First stop band of a dielectric stack of two layers

An infinite stack of period 1 has thicknesses d = 0.9 and 0.1 and permittivities ε = 3 and 16. Let ν be the period over the vacuum wavelength, and λ = (2πν)². At normal incidence −(p u′)′ = λ w u, with p = 1 and w = ε. Bound the edges ν₁ and ν₂ of the first gap.

Bounds are rounded outwards (lower ones down, upper ones up). Percentages come from the printed numbers, and those after “at least” are rounded down.

The edges are the two lowest antiperiodic eigenvalues λⱼ = 1/xⱼ, and by Hadamard's theorem the period's transfer matrix has (2 + tr T)/4 = Π(1 − λxⱼ). A layer with r = d/p, m = wd and φ² = λrm multiplies (u, pu′) by [[cos φ, r sin φ/φ], [−λm sin φ/φ, cos φ]]. The running product T is a power series with exact rational coefficients, shown here cut short and rounded:

through layer | r | m | T₁₁ | T₁₂ | T₂₁ | T₂₂
1 | 0.9 | 2.7 | 1 − 1.215λ + 0.24604λ² | 0.9 − 0.3645λ | −2.7λ + 1.0935λ² | 1 − 1.215λ + 0.24604λ²
2 | 0.1 | 1.6 | 1 − 1.565λ + 0.46085λ² | 1 − 0.56067λ | −4.3λ + 3.2962λ² | 1 − 2.735λ + 0.96590λ²

The full, unrounded product has
(2 + tr T)/4 ≈ 1 − 1.075 λ + 0.356690 λ² − 0.0462013 λ³ + 0.00317958 λ⁴ − 0.000135766 λ⁵ + …

The xⱼ are the Green's operator's eigenvalues, all positive, and Newton's identities give its traces sₙ = Σ xⱼⁿ:
s₁ = Σr Σm/4 = 1×4.3/4 = 1.075
s₂ ≈ 1.075 s₁ − 0.356690 × 2 ≈ 0.442245
s₃ ≈ 1.075 s₂ − 0.356690 s₁ + 0.0462013 × 3 ≈ 0.230576
s₄ ≈ 1.075 s₃ − 0.356690 s₂ + 0.0462013 s₁ − 0.00317958 × 4 ≈ 0.127073
s₅ ≈ 1.075 s₄ − 0.356690 s₃ + 0.0462013 s₂ − 0.00317958 s₁ + 0.000135766 × 5 ≈ 0.0720524

Since x₁ ≤ s₁, ν₁ ≥ 0.153 (Lyapunov, Krein). The ratio sₙ/sₙ₋₁ bounds x₁ from below, being a weighted mean of the xⱼ. Likewise the roots of (s₃ − xs₂)(s₅ − xs₄) = (s₄ − xs₃)² are Ritz values, and bound x₁ and x₂ from below. From these s₂ to s₅, x² − 0.84589x + 0.15369 ≈ 0, so x₁ ≥ 0.58166 and x₂ ≥ 0.264. Each leaves less of s₅ for the other: x₁⁵ + x₂⁵ ≤ s₅, with x₂ ≤ x₁, gives x₁ ≤ 0.58881 and x₂ ≤ 0.353. The exact traces confirm all four. Without rounding, in terms of ν = 1/(2π√x), and ending at other traces, against a true gap of about 0.079788 (uncertified, from the roots of 2 + tr T):

last trace | ν₁ | ν₂ | share of the gap proved
1 | ≥ 0.153 | ≥ 0.217 | none
2 | [0.195, 0.249] | ≥ 0.232 | none
3 | [0.203, 0.221] | ≥ 0.238 | 21.3%
4 | [0.2059, 0.2130] | [0.246, 0.494] | 41.4%
5 | [0.2074, 0.2087] | [0.267, 0.310] | 73.1%
6 | [0.20779, 0.20791] | [0.2831, 0.2906] | 94.2%
7 | [0.2078270, 0.2078360] | [0.2868, 0.2881] | 99.0%
8 | [0.2078299, 0.2078308] | [0.28750, 0.28769] | 99.9%
9 | [0.2078302, 0.2078303] | [0.287600, 0.287629] | 99.98%

Nine traces take 18 ms and forbid 0.2078303 < ν < 0.287600, a band 32% as wide as its central frequency. By their upper bounds, the two edges supply at least 54% and 28% of s₁, and 87% and 12% of s₃. The travel time is Σ√(rm) ≈ 1.56 + 0.400, so Bragg's condition gives ν ≈ 0.255, inside the gap.